Raising a lower bound a few Pauli strings at a time: two C–C π bonds and one C–H σ bond of phenylacetylene with its C1–C2 bond stretched to 2.15 Å

Phenylacetylene (C₈H₆, SMILES C#Cc1ccccc1, with its heavy atoms numbered from the left), with its C1–C2 bond stretched from 1.20 to 2.15 Å. It lies in the yz plane. Bond lengths in Å: C1–H9 1.05. We keep 6 electrons in 6 atom-centred combinations of RHF/6-31G orbitals, and freeze the other 48. They are 1 = sp(C1→H9), 2 = s(H9), 3 = py(C1), 4 = py(C2), 5 = px(C1), 6 = px(C2).

We keep only the states in which each of the orbital pairs (1, 2), (3, 4) and (5, 6) holds one up and one down electron. Each electron is then a qubit, which is 0 in the first orbital of its pair and 1 in the second. Qubits 1, 2 and 3 are the pairs' up electrons, and 4, 5 and 6 their down electrons. Leaving out states can only raise the energy, so a lower bound for these qubits is not one for the whole active space. In Pauli strings, with rounded coefficients in millihartree and without its constant or any very small terms, H is defined as the average of this sum and its image under the exchange of qubits 1 ↔ 4, 2 ↔ 5 and 3 ↔ 6:
−916 X1 − 325 Z1 − 122 X2 − 177 Z2 − 157 X3 − 167 Z3 − 9 X1Z2 − 2 Y1Y2 − 5 Z1X2 + 39 Z1Z2 − 8 X1Z3 − 2 Y1Y3 − 4 Z1X3 + 37 Z1Z3 + 9 X1X4 + 2 X1Z4 + 148 Z1Z4 − 12 Z1X5 + 85 Z1Z5 − 11 Z1X6 + 79 Z1Z6 + 3 X2X3 + 2 X2Z3 + 6 Z2X3 + 232 Z2Z3 + 3 X2X5 + 3 X2Z5 + 166 Z2Z5 + 5 X2X6 + 2 X2Z6 + 6 Z2X6 + 258 Z2Z6 + 4 X3X6 + 6 X3Z6 + 144 Z3Z6

E₀ is the lowest eigenvalue of this H. Its energy is linear in the moments, the expectation values of Pauli strings. As H is real, we can take the state to be real, so that strings with an odd number of Y's have moment zero. We also average the state over the exchange, so that a string and its image have the same moment. Minimizing ⟨H⟩ over all values of the moments that meet a chosen set of necessary conditions is a semidefinite program, and gives a lower bound (the moment or sum-of-squares hierarchy, or bootstrap).

The conditions that we impose are:
- Box bounds: every moment is within ±1.
- The square O†O has ⟨O†O⟩ ≥ 0 for every real combination O of the operators in a chosen basis, so that their moment matrix ⟨A†B⟩ is positive semidefinite. The basis can hold 1 and any string on one or two qubits, times i if it has an odd number of Y's. Products follow from X² = Y² = Z² = 1, XY = iZ, YZ = iX and ZX = iY. A moment enters the program when it first appears in H or in a condition, so a larger basis can bring new unknowns. So we test a candidate on the known part of its matrix, leaving out the operators whose products with it are new moments.

This H is small enough to diagonalize, so we do that first. To make a trial state, we take the main kets of the exact lowest state, and optimize and round their amplitudes. This trial state, which we don't normalize, gives an upper bound. Its kets give the qubits in order, with Z = 1 on 0 and Z = −1 on 1.
ψ = 50|011000⟩ + 50|000011⟩ + 47|111000⟩ + 47|000111⟩ + 39|011100⟩ + 39|100011⟩ + 32|001010⟩ + 32|010001⟩ + 27|111100⟩ + 27|101010⟩ + 27|001110⟩ + 27|110001⟩ + 27|010101⟩ + 27|100111⟩ + 26|010000⟩ + 26|110000⟩ + 26|000010⟩ + 26|000110⟩ + 23|010100⟩ + 23|100010⟩ + 20|001000⟩ + 20|101000⟩ + 20|000001⟩ + 20|000101⟩ + 19|010010⟩ + 19|001001⟩ + 18|001100⟩ + 18|100001⟩ + 17|101110⟩ + 17|110101⟩ + 16|110100⟩ + 16|100110⟩ + 16|101001⟩ + 16|001101⟩ + 15|110010⟩ + 15|010110⟩ + 15|011001⟩ + 15|001011⟩ + 13|101100⟩ + 13|100101⟩ + 12|011010⟩ + 12|111001⟩ + 12|010011⟩ + 12|001111⟩ + 11|011101⟩ + 11|101011⟩ + 10|101101⟩ + 9|111010⟩ + 9|110110⟩ + 9|010111⟩ + 8|011110⟩ + 8|110011⟩ + 6|111101⟩ + 6|101111⟩ + 5|000000⟩ + 5|111110⟩ + 5|110111⟩ + 4|100000⟩ + 4|000100⟩
Its energy is U ≈ −1400.046. By the gap we mean U minus the lower bound, and by a gain or loss a rise or fall of the lower bound. We also use E₀ to judge our progress and decide when to stop.

We start with these operators in the basis:
Basis: 1, X1, iY1, Z1, X2, iY2, Z2, X3, iY3, Z3, X4, iY4, Z4, X5, iY5, Z5, X6, iY6, Z6
The bound is then −1427.39.

At each step we look for single operators or small groups that would rule out the current minimizer, and shortlist them, mainly by cheap estimates that use ψ. We try each candidate by solving again, and keep the one that raises the bound most per operator. Those that we show or work through are picked afterwards: the winner, and a sample that favours large gains and violations. Choices are made before rounding, and ties or very near ties are broken arbitrarily. Gains, losses and computed bounds follow from the rounded gaps, so a very small gain or loss shows as zero. Moments, matrix entries, weights and other diagnostics are each rounded from unrounded values, so they can disagree in the last digits, or show as zero when small. Numbers are computed in floating point unless they are called proved. Proved bounds are rounded outwards, and the windows between them come from the printed numbers. By the minimizer we mean the optimal moments, taken near their analytic centre if they aren't unique.

In tables, O combines the new operators, and perhaps some already in the basis, so that its square has a negative average at the minimizer.

Steps 1 to 5, showing only what we keep:
step | gap | add | O | ⟨O†O⟩ | in ψ | gain
1 | 27.34 | X2Z5 | iY2 − iY5 − X2Z5 + 0.8 Z5 | −1.7 | 0.65 | 6.20
2 | 21.14 | iZ3Y6 | X3 + X6 − 0.9 iZ3Y6 − 1.1 | −0.92 | 0.50 | 4.14
3 | 17.00 | iY2X5 | (no short one found with round coefficients and a sizeable violation) | – | – | 2.90
4 | 14.10 | iY3Z5 | X3 − 0.7 iY3Z5 + 0.6 X5 − 0.5 iZ3Y6 − 0.9 | −0.39 | 0.28 | 3.25
5 | 10.85 | iY1X4 | iY1 − 0.7 Z1 − 0.4 iY1X4 − 0.2 Z4 + 0.2 | −0.024 | 0.015 | 2.23

The dual solution is a certificate: it writes ⟨H⟩ as the bound plus nonnegative terms, such as weighted squares. A term's slack is its value in ψ, so the slacks add up to the gap and show where the bound, or ψ, falls short. In a tight certificate, an operator's square can therefore have a large weight only if the operator nearly annihilates ψ. A certificate's split into squares isn't unique, so squares that we quote in different places can come from different splits. If a square averages to −v at the minimizer, forcing it up to zero should raise the bound by about kv²/2, where k is its stiffness. A new operator often gains more than that, since it allows other squares too. One extra solve gives the stiffness of every square: 1/k = gᵀ(∇²Φ)⁻¹g, where g is the gradient of that average with respect to the independent moments, and Φ = −μ Σ log det is the interior-point solver's barrier, summed over the blocks and scalar inequalities, at the central path's point with μ = gap/200.

Step 6. The gap is 8.62. We try 29 candidates, and show 6.
Terms with most slack, taking at most one from each block: the square of Z3 + 0.96 Z6 + 0.88 Z5 + 0.74 Z2 + … with weight 67 has 5.9.
The off-diagonal moments that lower the minimizer's energy most, relative to ψ, are ⟨X1Z2⟩ = 0.12 (0.05 in ψ; coefficient −9 in ⟨H⟩, counting every term with this moment), ⟨X2X6⟩ = 0.49 (0.61 in ψ; coefficient 5 in ⟨H⟩) and ⟨X3Z6⟩ = 0.11 (0.19 in ψ; coefficient 6 in ⟨H⟩).
add | lowest eigenvector of the enlarged matrix | eigenvalue −v | eigenvector's square in ψ | k | kv²/2 | gain
iX2Y3 | 0.4 Z5 + 0.4 Z3 − 0.4 iY3 + 0.2 iX2Y3 + … | −0.024 | 0.021 | 950 | 0.27 | 0.73
iY2Z5 | 0.5 iY2 − 0.5 X2Z5 + 0.5 X2 − 0.4 iY2Z5 + … | −0.058 | 0.022 | 220 | 0.37 | 0.68
Z2Z5 | 0.5 Z5 + 0.4 Z2 − 0.4 Z2Z5 − 0.5 + … | −0.053 | 0.033 | 240 | 0.34 | 0.66
iZ2Y6 | 0.6 X6 + 0.4 iY5 − 0.4 Z5 − 0.2 iZ2Y6 + … | −0.017 | 0.023 | 1600 | 0.23 | 0.29
iY3X6 | 0.5 X1 + 0.4 Z6 − 0.4 X4 + 0.3 iY3X6 + … | −0.014 | 0.010 | 2500 | 0.25 | 0.35
iX5Y6 | 0.5 iY6 − 0.5 Z6 − 0.5 Z2 − 0.3 iX5Y6 + … | −0.036 | 0.022 | 760 | 0.49 | 0.81
We keep iX5Y6.

Step 7. The gap is 7.81. We try 29 candidates, and show 7.
The minimizer has ⟨X1X2⟩ = 0.553 (0.62 in ψ; coefficient 0 in ⟨H⟩), ⟨X1⟩ = 0.953 and ⟨X2⟩ = 0.622. For O = X4 + X5 − X4X5 − 1,
⟨O†O⟩ = 4 + 4⟨X1X2⟩ − 4⟨X2⟩ − 4⟨X1⟩ = 4.000 + 2.212 − 2.488 − 3.812 = −0.088, against 0.069 in ψ.
Adding X4X5 would bring in 8 new moments, and give the enlarged matrix the lowest eigenvalue −0.027, whose eigenvector's square has stiffness 33, which suggests a gain of 0.01. It gains 0.00.
Other candidates:
add | eigenvector | −v | in ψ | k | kv²/2 | gain
iY2Z5 | 0.5 X2Z5 − 0.5 X2 − 0.5 iY2 + 0.4 iY2Z5 + … | −0.065 | 0.021 | 220 | 0.46 | 0.74
Z2Z5 | 0.5 Z5 + 0.4 Z2 − 0.4 Z2Z5 − 0.5 + … | −0.061 | 0.024 | 240 | 0.45 | 0.72
iY2Z6 | 0.6 X6 − 0.3 iZ3Y6 − 0.3 iY2Z6 − 0.3 + … | −0.017 | 0.020 | 770 | 0.11 | 0.25
X3X5 | 0.6 X3 − 0.4 iY3Z5 − 0.3 X3X5 − 0.4 + … | −0.032 | 0.026 | 300 | 0.15 | 0.31
iX3Y5, iY5X6 | 0.5 iY5X6 − 0.5 Z5 + 0.4 Z6 − 0.4 iX5Y6 + … | −0.055 | 0.012 | 200 | 0.30 | 0.84
Z3X6 | 0.5 iY6 − 0.5 Z3X6 + 0.4 X6 − 0.3 iZ3Y6 + … | −0.031 | 0.024 | 290 | 0.14 | 0.17
We keep iY2Z5.

Step 8. The gap is 7.07. We try 29 candidates, and show 10.
add | eigenvector | −v | in ψ | k | kv²/2 | gain
iY2X3 | 0.5 Z3 + 0.4 Z2 + 0.4 Z6 + 0.1 iY2X3 + … | −0.0036 | 0.019 | 30000 | 0.19 | 0.21
iY2Z3 | 0.5 X3 − 0.5 Z2 − 0.3 iY3Z5 − 0.2 iY2Z3 + … | −0.019 | 0.021 | 1700 | 0.31 | 0.56
Z2X5 | 0.5 Z2X5 − 0.5 iY5 + 0.4 X3 − 0.3 iY3Z5 + … | −0.034 | 0.021 | 320 | 0.18 | 0.45
iZ2Y6 | 0.4 X6 + 0.4 iY6 + 0.3 X2 − 0.3 iZ2Y6 + … | −0.045 | 0.018 | 530 | 0.54 | 0.70
iX3Y5 | 0.7 Z3 + 0.4 Z6 − 0.4 iY3 + 0.2 iX3Y5 + … | −0.017 | 0.020 | 2800 | 0.40 | 0.68
iX3Y5, iY5X6 | 0.5 iY5X6 − 0.4 Z5 + 0.4 Z6 − 0.4 iX5Y6 + … | −0.044 | 0.010 | 300 | 0.29 | 0.97
iY3X5 | 0.6 iY6 − 0.4 iY3 + 0.4 iY3X5 − 0.3 iX5Y6 + … | −0.051 | 0.047 | 140 | 0.18 | 0.34
iY3X5, iZ5Y6, Z5Z6 | 0.6 iY6 + 0.4 iZ5Y6 − 0.3 iY3 − 0.3 Z6 + … | −0.077 | 0.041 | 180 | 0.53 | 0.92
Z3Z5 | 0.4 X2 − 0.4 iY2Z5 + 0.3 Z5 − 0.3 Z3Z5 + … | −0.021 | 0.025 | 1200 | 0.26 | 0.34
Z3X6 | 0.6 iY6 − 0.5 Z3X6 + 0.4 X6 − 0.3 iZ3Y6 + … | −0.055 | 0.021 | 270 | 0.41 | 0.66
We keep iZ2Y6.

Step 9. The gap is 6.37. We try 29 candidates, and show 7.
Terms with most slack: the square of Z3 + Z6 + 0.97 Z5 + 0.79 Z2 + … with weight 60 has 4.2.
Off the diagonal, the energy is lowered most by ⟨X2⟩ = 0.6507 (0.6477 in ψ; coefficient −122 in ⟨H⟩), ⟨X1Z2⟩ = 0.09 (0.05 in ψ; coefficient −9 in ⟨H⟩), ⟨X1Z3⟩ = 0.125 (0.090 in ψ; coefficient −8 in ⟨H⟩) and ⟨X3Z6⟩ = 0.15 (0.19 in ψ; coefficient 6 in ⟨H⟩).
add | eigenvector | −v | in ψ | k | kv²/2 | gain
iY2X3 | 0.5 Z3 + 0.3 Z6 + 0.09 iY2X3 − 0.4 + … | −0.0025 | 0.012 | 26000 | 0.08 | 0.10
iY2Z3 | 0.5 Z2 + 0.4 Z6 + 0.4 X6 + 0.2 iY2Z3 + … | −0.0090 | 0.012 | 8900 | 0.36 | 0.67
iZ2Y5 | 0.4 iZ2Y5 − 0.4 X3 − 0.4 iY2Z5 + 0.4 X6 + … | −0.015 | 0.0075 | 1500 | 0.17 | 0.23
Z3Z5 | 0.5 X2Z5 − 0.4 Z5 + 0.3 Z3Z5 − 0.3 iY3Z5 + … | −0.018 | 0.021 | 820 | 0.13 | 0.29
iY3X6 | 0.5 X1 − 0.5 X4 + 0.5 Z6 + 0.3 iY3X6 + … | −0.0080 | 0.010 | 2600 | 0.08 | 0.14
Y3Y6 | 0.4 Y3Y6 + 0.4 X2 + 0.4 iZ3Y6 − 0.4 + … | −0.059 | 0.018 | 180 | 0.31 | 0.45
iY5Z6 | 0.6 X6 − 0.4 Z5 + 0.3 iY5 − 0.2 iY5Z6 + … | −0.017 | 0.012 | 2200 | 0.32 | 0.63
We keep iY2Z3.

Step 10. The gap is 5.70. We try 29 candidates, and show 7.
add | eigenvector | −v | in ψ | k | kv²/2 | gain
Z2Z5 | 0.4 Z5 + 0.4 Z6 − 0.3 Z2Z5 − 0.4 + … | −0.022 | 0.014 | 150 | 0.04 | 0.45
Y2Y6 | 0.4 Z5 − 0.4 X6 − 0.4 iY5 − 0.2 Y2Y6 + … | −0.016 | 0.0045 | 2200 | 0.28 | 0.39
X3Z5 | 0.5 iY3 − 0.3 iY2 + 0.3 X2Z5 − 0.3 X3Z5 + … | −0.025 | 0.013 | 850 | 0.27 | 0.28
iY3X5 | 0.6 iY6 + 0.4 iY3X5 − 0.4 iY3 − 0.3 Z6 + … | −0.046 | 0.044 | 140 | 0.15 | 0.29
Y3Y5, iZ5Y6, Z5Z6 | 0.4 iZ5Y6 − 0.4 iY2 − 0.4 Z5Z6 − 0.3 iY3Z5 + … | −0.041 | 0.031 | 310 | 0.26 | 0.93
Z3Z5 | 0.5 Z5 + 0.4 Z3 − 0.3 Z3Z5 − 0.3 + … | −0.034 | 0.016 | 590 | 0.34 | 0.48
iZ5Y6 | 0.5 X6 − 0.4 Z5 − 0.3 iZ3Y6 − 0.2 iZ5Y6 + … | −0.014 | 0.0042 | 2200 | 0.22 | 0.40
We keep Z3Z5. The new certificate has Z3Z5 in the square of Z5 + 0.68 Z3 − 0.54 Z3Z5 − 0.51 iY3 − 0.84 + …, with weight 6.5, and its cross terms with Z3Z5 supply 3.6 of the coefficient 6 of ⟨Z2X6⟩ in ⟨H⟩.

Step 11. The gap is 5.22. We try 29 candidates, and show 9.
add | eigenvector | −v | in ψ | k | kv²/2 | gain
iX2Y3, iX2Y6, Z5X6 | 0.5 iY6 − 0.5 iY3 − 0.4 iX2Y6 + 0.3 iX2Y3 + … | −0.069 | 0.025 | 210 | 0.50 | 1.18
iY2X3 | 0.5 Z3 + 0.4 Z6 − 0.3 iY3 + 0.1 iY2X3 + … | −0.0062 | 0.012 | 5300 | 0.10 | 0.39
Z2Z3 | 0.5 Z6 + 0.4 Z2Z3 + 0.3 Z3 + 0.3 Z2 + … | −0.040 | 0.035 | 140 | 0.11 | 0.53
Z2X6 | 0.5 iY6 + 0.4 X6 − 0.2 Z2X6 − 0.3 + … | −0.0072 | 0.0051 | 2300 | 0.06 | 0.09
iY3X5 | 0.6 iY6 + 0.4 iY3X5 − 0.4 iY3 − 0.3 Z6 + … | −0.044 | 0.038 | 160 | 0.15 | 0.27
Y3Y6 | 0.4 Y3Y6 + 0.4 iZ3Y6 + 0.4 X2 − 0.4 + … | −0.046 | 0.015 | 210 | 0.22 | 0.33
Z3X6 | 0.5 iY6 − 0.4 Z3X6 + 0.4 X6 − 0.3 iZ3Y6 + … | −0.044 | 0.011 | 290 | 0.28 | 0.78
Y5Y6 | 0.6 X6 − 0.3 iZ3Y6 + 0.1 Y5Y6 − 0.5 + … | −0.011 | 0.011 | 3300 | 0.20 | 0.33
Z5X6 | 0.4 X6 + 0.4 iY6 + 0.3 Z5X6 − 0.4 + … | −0.037 | 0.017 | 530 | 0.36 | 0.67
We keep Z3X6.

Step 12. The gap is 4.44. We try 30 candidates, and show 7.
add | eigenvector | −v | in ψ | k | kv²/2 | gain
iX2Y6, X2Z6 | 0.5 iY3 − 0.5 Z3 + 0.5 iX2Y6 − 0.3 X2Z6 + … | −0.038 | 0.023 | 160 | 0.12 | 0.31
Z2X6 | 0.6 iY3 − 0.4 iY2 + 0.3 Z2X6 − 0.3 Z3X6 + … | −0.018 | 0.019 | 860 | 0.14 | 0.23
X3Z5 | 0.4 iY3 − 0.3 X2 + 0.3 iY2Z5 − 0.3 X3Z5 + … | −0.017 | 0.0070 | 1600 | 0.23 | 0.29
iY3X5 | 0.6 iY6 − 0.5 iY3 + 0.4 iY3X5 − 0.3 iX5Y6 + … | −0.067 | 0.045 | 100 | 0.22 | 0.28
iX3Y6 | 0.5 Z3 − 0.5 iY3 + 0.4 iX3Y6 − 0.3 iX5Y6 + … | −0.023 | 0.020 | 1200 | 0.32 | 0.52
Y3Y6 | 0.4 Y3Y6 + 0.4 X2 + 0.4 iZ3Y6 − 0.5 + … | −0.053 | 0.014 | 330 | 0.46 | 0.51
Z5X6 | 0.5 iY3 − 0.4 Z5X6 − 0.3 Z3X6 + 0.3 iX5Y6 + … | −0.044 | 0.020 | 670 | 0.65 | 0.54
We keep Z5X6.

Step 13. The gap is 3.90. We try 30 candidates, and show 6.
Terms with most slack: the square of Z5 + 0.97 Z6 + 0.95 Z2 + 0.84 Z3 + … with weight 55 has 2.6.
add | eigenvector | −v | in ψ | k | kv²/2 | gain
iY1Z5 | 0.7 X1 − 0.5 X4 − 0.06 iY1Z5 − 0.2 + … | −0.0029 | 0.0082 | 8300 | 0.03 | 0.04
iX2Y3 | 0.4 iY3 − 0.4 Z2 − 0.3 Z3 − 0.2 iX2Y3 + … | −0.0058 | 0.0044 | 2200 | 0.04 | 0.26
Y3Y5 | 0.5 iY3Z5 − 0.3 iY1X4 + 0.3 Y3Y5 + 0.3 iY1 + … | −0.012 | 0.010 | 98 | 0.01 | 0.15
iY3X6 | 0.5 iY3X6 + 0.4 Z6 + 0.3 X1 − 0.3 X4 + … | −0.016 | 0.0075 | 710 | 0.09 | 0.21
Y3Y6 | 0.4 X2 + 0.4 Y3Y6 + 0.4 iZ3Y6 − 0.5 + … | −0.024 | 0.0048 | 490 | 0.14 | 0.16
Z5Z6 | 0.4 Z3Z5 − 0.4 iY6 − 0.3 X6 + 0.2 Z5Z6 + … | −0.011 | 0.0067 | 870 | 0.05 | 0.25
We keep iX2Y3.

Step 14. The gap is 3.64. We try 29 candidates, and show 7.
add | eigenvector | −v | in ψ | k | kv²/2 | gain
X3X5, X5X6 | 0.5 X3 − 0.5 X6 − 0.4 X3X5 + 0.4 X5X6 + … | −0.065 | 0.011 | 34 | 0.07 | 0.34
Z5Z6 | 0.4 Z3Z5 − 0.4 iY3Z5 + 0.4 Z2 + 0.3 Z5Z6 + … | −0.019 | 0.010 | 220 | 0.04 | 0.21
Y3Y5 | 0.5 iY3Z5 − 0.3 iY1X4 + 0.3 Y3Y5 + 0.3 iY1 + … | −0.020 | 0.014 | 62 | 0.01 | 0.21
X3X6 | 0.4 X2 + 0.4 X3X6 − 0.4 X3 − 0.3 + … | −0.041 | 0.016 | 72 | 0.06 | 0.10
iY3X6 | 0.5 iY3X6 + 0.4 Z6 − 0.4 Z3X6 + 0.3 X1 + … | −0.021 | 0.014 | 370 | 0.08 | 0.16
Y5Y6 | 0.4 Z2 − 0.3 X6 + 0.3 Z5 − 0.1 Y5Y6 + … | −0.0052 | 0.0049 | 2500 | 0.03 | 0.16
iZ5Y6 | 0.3 X6 + 0.3 iY3Z5 − 0.3 iZ5Y6 − 0.5 + … | −0.0090 | 0.0041 | 1200 | 0.05 | 0.19
We keep Z5Z6.

Step 15. The gap is 3.43. We try 29 candidates, and show 10.
add | eigenvector | −v | in ψ | k | kv²/2 | gain
iX2Y5 | 0.6 iY2X5 + 0.6 iX2Y5 − 0.2 iX5Y6 − 0.2 iX2Y3 + … | −0.015 | 0.013 | 390 | 0.04 | 0.06
iX2Y6 | 0.5 iX2Y6 + 0.4 iY3 − 0.4 iY6 − 0.3 iX2Y3 + … | −0.035 | 0.029 | 67 | 0.04 | 0.09
Z2Z6, iX3Y6, X3Z6 | 0.5 X3Z6 − 0.4 iX3Y6 + 0.4 X1 − 0.3 Z6 + … | −0.026 | 0.0093 | 350 | 0.12 | 0.34
X3X5, X5X6 | 0.5 X3 − 0.4 X3X5 + 0.4 X5X6 − 0.4 X6 + … | −0.058 | 0.0082 | 33 | 0.06 | 0.46
iX3Y5 | 0.6 Z3 + 0.4 Z6 − 0.3 iY3 + 0.2 iX3Y5 + … | −0.0089 | 0.013 | 590 | 0.02 | 0.13
iX3Y5, iY3X5 | 0.5 iY3X5 + 0.4 iX3Y5 − 0.3 iX2Y3 + 0.3 Z3 + … | −0.044 | 0.022 | 90 | 0.09 | 0.36
X3X6 | 0.4 X2 + 0.4 X3X6 − 0.3 X3 − 0.3 + … | −0.036 | 0.012 | 67 | 0.04 | 0.11
iX3Y6 | 0.5 X4 + 0.4 iX3Y6 + 0.3 Z3 − 0.3 X1 + … | −0.012 | 0.0090 | 1200 | 0.09 | 0.16
Y3Y6 | 0.5 X2 + 0.4 iZ3Y6 + 0.4 Y3Y6 − 0.4 + … | −0.027 | 0.0083 | 320 | 0.12 | 0.17
Z3Z6 | 0.4 Z3Z6 − 0.3 iZ3Y6 + 0.3 Z2 + 0.5 + … | −0.012 | 0.0067 | 280 | 0.02 | 0.07
We keep X3X5 and X5X6.

Step 16. The gap is 2.966. We try 29 candidates, and show 6.
Off the diagonal, the energy is lowered most by ⟨X2⟩ = 0.668 (0.648 in ψ; coefficient −122 in ⟨H⟩), ⟨X3⟩ = 0.764 (0.754 in ψ; coefficient −157 in ⟨H⟩), ⟨X1Z3⟩ = 0.118 (0.090 in ψ; coefficient −8 in ⟨H⟩) and ⟨X1Z2⟩ = 0.072 (0.054 in ψ; coefficient −9 in ⟨H⟩).
add | eigenvector | −v | in ψ | k | kv²/2 | gain
Y1Y6 | 0.6 X1 − 0.4 X4 + 0.05 Y1Y6 − 0.4 + … | −0.0024 | 0.0087 | 6200 | 0.018 | 0.035
X2Z3 | 0.5 X2Z5 + 0.4 iY1X4 + 0.4 X2Z3 − 0.3 iY1 + … | −0.013 | 0.018 | 52 | 0.004 | 0.027
iZ2Y3 | 0.4 iY6 − 0.4 iZ2Y3 − 0.3 Z6 + 0.3 iY2Z3 + … | −0.0062 | 0.0030 | 1500 | 0.029 | 0.074
Z2Z5, Y3Y6 | 0.4 iZ3Y6 + 0.4 Z2Z5 − 0.4 iY2Z5 + 0.4 Y3Y6 + … | −0.018 | 0.0044 | 590 | 0.10 | 0.244
Z2Z6 | 0.4 Z2Z6 − 0.4 iZ2Y6 − 0.4 iY3Z5 + 0.3 X2Z5 + … | −0.011 | 0.0075 | 250 | 0.015 | 0.151
iX3Y6 | 0.5 X4 + 0.4 iX3Y6 + 0.4 Z3 − 0.3 X1 + … | −0.0091 | 0.0061 | 1100 | 0.046 | 0.113
We keep Z2Z6.

Step 17. The gap is 2.815. We try 29 candidates, and show 8.
Terms with most slack: the square of Z4 − 0.97 iY4 − 0.82 Z5 − 0.76 Z2 + … with weight 73 has 1.6.
add | eigenvector | −v | in ψ | k | kv²/2 | gain
Z2Z3 | 0.5 Z2Z3 − 0.4 iY2Z3 − 0.4 iY1X4 − 0.3 iY2X5 + … | −0.015 | 0.014 | 57 | 0.006 | 0.087
Z2Z5 | 0.4 Z2Z5 + 0.3 Z2Z6 − 0.3 Z5 + 0.5 + … | −0.0089 | 0.0076 | 410 | 0.016 | 0.116
iY2Z6 | 0.3 iY2 + 0.3 Z2Z6 − 0.3 Z3 − 0.3 iY2Z6 + … | −0.0043 | 0.0046 | 3200 | 0.030 | 0.060
iX3Y6, X3Z6 | 0.5 X1 − 0.4 iX3Y6 − 0.4 X4 + 0.4 X3Z6 + … | −0.013 | 0.0061 | 930 | 0.079 | 0.140
iY3X6 | 0.5 X1 + 0.5 iY3X6 − 0.4 X4 − 0.3 Z3X6 + … | −0.013 | 0.0051 | 980 | 0.083 | 0.086
Z3Z6 | 0.4 Z3Z6 − 0.3 iZ3Y6 + 0.3 Z3Z5 + 0.5 + … | −0.0065 | 0.0057 | 1800 | 0.038 | 0.084
X5Z6 | 0.5 X6 − 0.4 iZ3Y6 + 0.3 iY5 + 0.3 X5Z6 + … | −0.0036 | 0.0036 | 2100 | 0.014 | 0.033
Y5Y6 | 0.4 Z5Z6 − 0.4 Z3 − 0.4 Z5 + 0.3 Y5Y6 + … | −0.0048 | 0.0048 | 3000 | 0.035 | 0.079
We keep Z2Z5.

Step 18. The gap is 2.699. We try 29 candidates, and show 9.
add | eigenvector | −v | in ψ | k | kv²/2 | gain
X1X2, X1X3, Z1X3 | 0.5 X3 − 0.5 X1X3 − 0.5 X2 + 0.4 X1X2 + … | −0.020 | 0.011 | 35 | 0.007 | 0.007
X1X3 | 0.6 X2 − 0.4 X3 − 0.4 iY2Z5 + 0.4 X1X3 + … | −0.0085 | 0.0093 | 110 | 0.004 | 0.004
Y1Y6 | 0.6 X1 − 0.4 X4 + 0.05 Y1Y6 − 0.4 + … | −0.0020 | 0.0078 | 13000 | 0.026 | 0.030
Z3X5 | 0.5 iY6 − 0.5 Z6 − 0.4 iY5 + 0.2 Z3X5 + … | −0.0029 | 0.0043 | 3800 | 0.016 | 0.047
iY3X6 | 0.5 X1 + 0.5 iY3X6 − 0.4 X4 + 0.3 Z6 + … | −0.012 | 0.0053 | 1300 | 0.094 | 0.120
Z3Z6 | 0.4 Z3Z6 + 0.3 iY2Z5 − 0.3 iZ3Y6 + 0.5 + … | −0.0050 | 0.0047 | 2100 | 0.026 | 0.099
iY5X6 | 0.4 iY5X6 − 0.4 Z3Z5 − 0.3 Z3X6 − 0.3 iY2Z5 + … | −0.0085 | 0.0020 | 2100 | 0.076 | 0.174
Y5Y6 | 0.4 Z5Z6 + 0.4 Y5Y6 + 0.3 X5X6 − 0.3 Z3 + … | −0.0053 | 0.0029 | 1900 | 0.027 | 0.067
iY5Z6 | 0.5 Z5Z6 − 0.4 X5 − 0.4 iY5Z6 + 0.3 X4 + … | −0.0092 | 0.0067 | 150 | 0.006 | 0.059
We keep iY5X6.

With 19 operators added, the bound is −1402.571 and the gap is 2.525. We stop here, because little is left to gain in this way.

Putting every allowed operator into the basis would leave a gap of 1.892.

To see which of the first 17 choices still matter, we take each out of the final basis in turn:
operators | gain when added | loss if removed now
X2Z5 | 6.20 | 0.351
iZ3Y6 | 4.14 | 2.04
iY2X5 | 2.90 | 0.401
iY3Z5 | 3.25 | 0.199
iY1X4 | 2.23 | 1.74
iX5Y6 | 0.81 | 0.256
iY2Z5 | 0.74 | 0.246
iZ2Y6 | 0.70 | 0.133
iY2Z3 | 0.67 | 0.209
Z3Z5 | 0.48 | 0.422
Z3X6 | 0.78 | 0.76
Z5X6 | 0.54 | 0.082
iX2Y3 | 0.26 | 0.118
Z5Z6 | 0.21 | 0.414
X3X5, X5X6 | 0.46 | 0.58
Z2Z6 | 0.151 | 0.089
Z2Z5 | 0.116 | 0.209

The sum-of-squares certificate for the conditions that we chose, rounded to rational numbers and verified in exact arithmetic, proves E₀ ≥ −1402.572. These are some of its main squares:
weight | operator | slack
445 | Z4 − 0.95 iY4 + 0.17 Z1 − 0.25 + … | 0.59
57 | Z2 + 0.91 Z5 + 0.81 Z6 + 0.81 Z3 + … | 1.09
19 | iY1 − 0.91 Z1 − 0.14 iY4 + 0.2 + … | 0.03
14 | Z3 − 0.78 Z3X6 − 0.59 Z3Z5 − 0.58 + … | 0.16
10 | iY6 − 0.77 Z6 − 0.63 iY2 + 0.47 X6 + … | 0.10
9.0 | X3 − 0.78 iZ3Y6 + 0.57 iY2 − 0.91 + … | 0.16
To see why Z4 and iY4 go together, note that Z4|000111⟩ = iY4|000011⟩. These kets have amplitudes 47 and 50 in ψ, so they cancel in Z4 − 0.94 iY4. Its square averages to 0.092 in ψ, against 1.0 for Z4 alone.
Note that iY1|111000⟩ = Z1|011000⟩. These kets have amplitudes 47 and 50 in ψ, so they cancel in iY1 − 0.94 Z1. Its square averages to 0.092 in ψ, against 1.0 for iY1 alone.

With the trial state, we have proved −1402.572 ≤ E₀ ≤ −1400.045, a window of 2.527. Our earlier diagonalization gave E₀ ≈ −1401.938, so the lower bound is off by 0.634 and the upper by 1.893.